Cluster expansion of a lattice gas on the star lattice: how to share the energy among clusters

The infinite star lattice has sites (0,−5), (−5,0), (5,0), (3,1), (1,3), (0,5), repeated with periods (4,4) and (−4,8), with metric R² = x² + xy + y². Each site has an occupation n = 0 or 1, and H = Σ V nᵢnⱼ + Σ W nᵢnⱼnₖ + Σ Y nᵢnⱼnₖnₗ − Σ μ nᵢ, counting each pair once, with couplings labelled by symmetry class. W acts on every image of the equilateral triangle (4,−1), (5,0), (3,1) (1/3 per site). Y acts on every image of the 4-site cluster (4,−1), (5,0), (3,1), (1,3) (1 per site).

class | R² | example | pairs per site
1 | 3 | (5,0) to (3,1) | 1
2 | 4 | (3,1) to (1,3) | 1/2
4 | 25 | (5,0) to (0,5) | 1

Bound the ground-state energy per site, E₀, for (V₁, V₂, V₄, W, Y, μ) = (6, 5, −1, 2, 1, 2), (12, 12, −4, −5, −1, 18) and (2, −2, 2, 1, −1, 3).

With spatial averages θ = ⟨n⟩, P = ⟨nᵢnⱼ⟩, T = ⟨nᵢnⱼnₖ⟩ and U = ⟨nᵢnⱼnₖnₗ⟩, the energy per site is E = V₁P₁ + (1/2)V₂P₂ + V₄P₄ + (1/3)WT + YU − μθ. If a cluster's energy ε averages to E over its symmetry images, then E₀ ≥ min ε. Equal shares divide each coefficient by the number of such terms in the cluster. Optimized shares, from a linear program, move weight between terms that are congruent under the lattice's symmetries. Consistent marginals also allow differences of congruent products that are not in H, which average to zero too. Every bound is checked exactly on all states. The clusters need not be nested, and a site's letter also stands for its value.

sites | cluster | terms in θ, P₁, P₂, P₄, T, U | states up to symmetry
6 | a (4,−1), b (5,0), c (3,1), d (1,3), e (−1,4), f (0,5) | 6, 6, 1, 2, 2, 2 | 24
7 | a (4,−1), b (9,−1), c (5,0), d (7,0), e (3,1), f (1,3), g (−1,4) | 7, 5, 2, 2, 1, 2 | 72
9 | a (4,−1), b (9,−1), c (5,0), d (7,0), e (3,1), f (8,1), g (1,3), k (−1,4), l (0,5) | 9, 9, 2, 4, 3, 4 | 272
12 | a (5,−5), b (3,−4), c (4,−3), d (4,−1), e (9,−1), f (5,0), g (7,0), k (3,1), l (8,1), m (1,3), o (−1,4), p (0,5) | 12, 12, 3, 6, 4, 6 | 752

The 6-site cluster can be checked by hand. The table below lists its states up to symmetry, with their sums of the terms in θ, P₁, P₂, P₄, T, U, and their energies.
For (6, 5, −1, 2, 1, 2), equal shares for (θ, P₁, P₂, P₄, T, U) are (−1/3, 1, 5/2, −1/2, 1/3, 1/2), which gives ε₁ ≥ −7/6. Adding (1/6)(a + b + e + f) − (1/3)(c + d), which averages to 0, gives ε₁′ ≥ −5/6.
For (12, 12, −4, −5, −1, 18), equal shares are (−3, 2, 6, −2, −5/6, −1/2), which gives ε₂ ≥ −12. Adding (179/84)(a + b + e + f) − (179/42)(c + d) − (20/21)(ab + ef) + (10/21)(ac + bc + de + df), which averages to 0, gives ε₂′ ≥ −179/21.
For (2, −2, 2, 1, −1, 3), equal shares are (−1/2, 1/3, −1, 1, 1/6, −1/2), which gives ε₃ ≥ −7/3. Adding −(1/3)(a + b + e + f) + (2/3)(c + d), which averages to 0, gives ε₃′ ≥ −5/3.

abcdef | sums of its terms | 6ε₁ | 6ε₁′ | 6ε₂ | 84ε₂′ | 6ε₃ | 6ε₃′
000000 | 0, 0, 0, 0, 0, 0 | 0 | 0 | 0 | 0 | 0 | 0
000001 | 1, 0, 0, 0, 0, 0 | −2 | −1 | −18 | −73 | −3 | −5
000011 | 2, 1, 0, 0, 0, 0 | 2 | 4 | −24 | −58 | −4 | −8
000100 | 1, 0, 0, 0, 0, 0 | −2 | −4 | −18 | −610 | −3 | 1
000101 | 2, 1, 0, 0, 0, 0 | 2 | 1 | −24 | −475 | −4 | −2
000111 | 3, 3, 0, 0, 1, 0 | 14 | 14 | −23 | −322 | −2 | −2
001001 | 2, 0, 0, 0, 0, 0 | −4 | −5 | −36 | −683 | −6 | −4
001011 | 3, 1, 0, 0, 0, 0 | 0 | 0 | −42 | −668 | −7 | −7
001100 | 2, 0, 1, 0, 0, 0 | 11 | 7 | 0 | −716 | −12 | −4
001101 | 3, 1, 1, 0, 0, 0 | 15 | 12 | −6 | −581 | −13 | −7
001111 | 4, 3, 1, 0, 1, 1 | 30 | 28 | −8 | −470 | −14 | −10
010001 | 2, 0, 0, 1, 0, 0 | −7 | −5 | −48 | −314 | 0 | −4
010010 | 2, 0, 0, 0, 0, 0 | −4 | −2 | −36 | −146 | −6 | −10
010011 | 3, 1, 0, 1, 0, 0 | −3 | 0 | −54 | −299 | −1 | −7
010101 | 3, 1, 0, 1, 0, 0 | −3 | −3 | −54 | −716 | −1 | −1
010110 | 3, 1, 0, 0, 0, 0 | 0 | 0 | −42 | −548 | −7 | −7
010111 | 4, 3, 0, 1, 1, 0 | 9 | 10 | −53 | −563 | 1 | −1
011011 | 4, 2, 0, 1, 0, 0 | 1 | 2 | −60 | −701 | −2 | −4
011101 | 4, 2, 1, 1, 0, 0 | 16 | 14 | −24 | −614 | −8 | −4
011110 | 4, 2, 1, 0, 0, 0 | 19 | 17 | −12 | −446 | −14 | −10
011111 | 5, 4, 1, 1, 1, 1 | 31 | 30 | −26 | −503 | −9 | −7
110011 | 4, 2, 0, 2, 0, 0 | −2 | 2 | −72 | −452 | 4 | −4
110111 | 5, 4, 0, 2, 1, 0 | 10 | 12 | −71 | −716 | 6 | 2
111111 | 6, 6, 1, 2, 2, 2 | 43 | 43 | −40 | −560 | −4 | −4

For (6, 5, −1, 2, 1, 2), take particles only where x ≡ 1 mod 4 (6-site cell). Its moments (θ, P₁, P₂, P₄, T, U) are (1/3, 0, 0, 1/6, 0, 0), so E₀ ≤ −5/6. The table gives a lowest state of each cluster under equal shares, and its lower bounds. Gaps, in brackets, are relative to the ordering energy (a uniformly random configuration’s energy minus this one’s), 49/48 + 5/6 = 89/48. An entry “same” repeats the bound to its left.

sites | lowest state | equal | optimized | marginals
6 | 010001 | −7/6 (18%) | −5/6 | same
7 | 1100001 | −13/7 (55%) | −1 (9.0%) | −5/6
9 | 110000010 | −7/6 (18%) | −5/6 | same
12 | 010000011001 | −1 (9.0%) | −5/6 | same

So E₀ = −5/6. On 6 sites equal shares pick 010001, which, averaged over the cluster's symmetries, gives ⟨c⟩ = 0 but ⟨a⟩ = 1/2, although these are congruent. On 7 sites optimized shares still allow 0001100 (2/3) and 1100001 (1/3), which give ⟨cf⟩ = 1/3 but ⟨bc⟩ = 0.

For (12, 12, −4, −5, −1, 18), take vacancies only where 8x + y ≡ 1, 4, 5, 8, 19, 31, 32, 35 mod 36 (18-site cell). Its moments are (5/9, 2/9, 1/9, 4/9, 0, 0), so E₀ ≤ −76/9. Gaps, in brackets, are relative to the ordering energy, −277/48 + 76/9 = 385/144.

sites | lowest state | equal | optimized | marginals
6 | 110011 | −12 (133%) | −179/21 (3.0%) | same
7 | 1101011 | −422/35 (135%) | −26/3 (8.3%) | −179/21 (3.0%)
9 | 111011011 | −107/9 (129%) | −179/21 (3.0%) | same
12 | 110111011011 | −143/12 (130%) | −179/21 (3.0%) | same

So −179/21 ≤ E₀ ≤ −76/9. On 7 sites optimized shares still allow 0011110 (1/3) and 1101101 (2/3), which give ⟨bce⟩ = 0 but ⟨bde⟩ = 1/3.

For (2, −2, 2, 1, −1, 3), take particles only where x − y ≡ 1, 2, 3 mod 8 (12-site cell). Its moments are (1/2, 1/6, 1/3, 0, 0, 0), so E₀ ≤ −3/2. Gaps, in brackets, are relative to the ordering energy, −37/48 + 3/2 = 35/48. Consistent marginals gain nothing over optimized shares on these clusters.

sites | lowest state | equal | optimized
6 | 001111 | −7/3 (114%) | −5/3 (23%)
7 | 1011110 | −274/105 (152%) | −5/3 (23%)
9 | 101110100 | −43/18 (122%) | −5/3 (23%)
12 | 001101110100 | −29/12 (126%) | −5/3 (23%)

So −5/3 ≤ E₀ ≤ −3/2.

The linear programs for the two largest clusters took 0.1 s on 9 sites and 0.3 s on 12 sites.